Completing the square for a linear-plus-cubic potential in three dimensions

(a) A particle in three dimensions has H = −∇² + V with V = 4r³ + 2r (ħ²/2m = 1). E₀ is its lowest energy with angular momentum ℓ = 3. Bound E₀ from below by factorizing H, and from above by a trial state.
(b) As in (a), with V = 4r³ + 4r.
(c) As in (a), with V = 4r³ + 9r.

Bounds are rounded outwards (lower ones down, upper ones up). Gaps, and the percentages by which bounds miss, come from the rounded numbers as printed.

(a) Writing ψ = r³Yf(r), with Y a spherical harmonic, makes f a radial function in 9 dimensions, with ∇²f = f″ + 8f′/r and weight r⁸.

For real W(r), integrating ‖f′ + Wf‖² by parts gives H = A†A + U, with A = d/dr + W and U = V + div W − W², where div W = W′ + 8W/r (it is enough to treat f that vanish near r = 0). As A†A ≥ 0, E₀ ≥ inf U, and a number lies under U if the difference can be written with no negative term.

With W = ar, U = 4r³ − a²r² + 2r + 9a, and inf U is largest near a = 2.88. For W = 14r/5,
  div W = 126/5 and W² = 196r²/25
  U = 4r³ − 196r²/25 + 2r + 126/5
  U − 116/5 = 4r³ − 196r²/25 + 2r + 2 = (r − 7/6)²(4r + 167/114) + (27/950)(r − 25/54)² ≥ 0
so E₀ ≥ 116/5 = 23.2.

Upper bound. The mean energy of any trial state is at least E₀. The state f = e^(−a²r²/2) has ⟨rⁿ⁺²⟩/⟨rⁿ⟩ = (n + 9)/(2a²) and ⟨r⟩ = 128/(35√π·a), and kinetic energy 9a²/2. So ⟨H⟩ = 9a²/2 + 512/(7√π·a³) + 256/(35√π·a), which has a minimum near a = 1.72, and a = 17/10 gives E₀ ≤ 2601/200 + 512000/(34391√π) + 512/(119√π) < 23.832.

So 23.200 ≤ E₀ ≤ 23.832, a gap of 2.7% of the height above the bottom of the well. Numerically (uncertified) E₀ ≈ 23.7988. On the same scale the lower bound misses it by 2.5%, and the upper by 0.14%. In the numerical state, ⟨A†A⟩ makes up 10% of E₀ − 116/5 and ⟨U − 116/5⟩ the other 90%.

(b) With W = ar, U = 4r³ − a²r² + 4r + 9a, and inf U is largest near a = 3.00. For W = 3r,
  div W = 27 and W² = 9r²
  U = 4r³ − 9r² + 4r + 27
  U − 386/15 = 4r³ − 9r² + 4r + 19/15 = 4r(r − 5/4)² + (r − 9/8)² + 1/960 ≥ 0
so E₀ ≥ 386/15 > 25.733.

Upper bound. The state f = e^(−a²r²/2) has ⟨rⁿ⁺²⟩/⟨rⁿ⟩ = (n + 9)/(2a²) and ⟨r⟩ = 128/(35√π·a), and kinetic energy 9a²/2. So ⟨H⟩ = 9a²/2 + 512/(7√π·a³) + 512/(35√π·a), which has a minimum near a = 1.75, and a = 7/4 gives E₀ ≤ 441/32 + 32768/(2401√π) + 2048/(245√π) < 26.198.

So 25.733 ≤ E₀ ≤ 26.198, a gap of 1.8% of the height above the bottom of the well. Numerically (uncertified) E₀ ≈ 26.1814. On the same scale the lower bound misses it by 1.7%, and the upper by 0.063%. In the numerical state, ⟨A†A⟩ makes up 5% of E₀ − 386/15 and ⟨U − 386/15⟩ the other 95%.

(c) With W = ar, U = 4r³ − a²r² + 9r + 9a, and inf U is largest near a = 3.46. For W = 173r/50,
  div W = 1557/50 and W² = 29929r²/2500
  U = 4r³ − 29929r²/2500 + 9r + 1557/50
  U − 1557/50 = 4r³ − 29929r²/2500 + 9r = 4r(r − 3/2)² + 71r²/2500 ≥ 0
so E₀ ≥ 1557/50 = 31.14.

Upper bound. The state f = e^(−a²r²/2) has ⟨rⁿ⁺²⟩/⟨rⁿ⟩ = (n + 9)/(2a²) and ⟨r⟩ = 128/(35√π·a), and kinetic energy 9a²/2. So ⟨H⟩ = 9a²/2 + 512/(7√π·a³) + 1152/(35√π·a), which has a minimum near a = 1.83, and a = 11/6 gives E₀ ≤ 121/8 + 110592/(9317√π) + 6912/(385√π) < 31.951.

So 31.140 ≤ E₀ ≤ 31.951, a gap of 2.5% of the height above the bottom of the well. Numerically (uncertified) E₀ ≈ 31.9465. On the same scale the lower bound misses it by 2.5%, and the upper by 0.014%. In the numerical state, ⟨A†A⟩ makes up 2% of E₀ − 1557/50 and ⟨U − 1557/50⟩ the other 98%.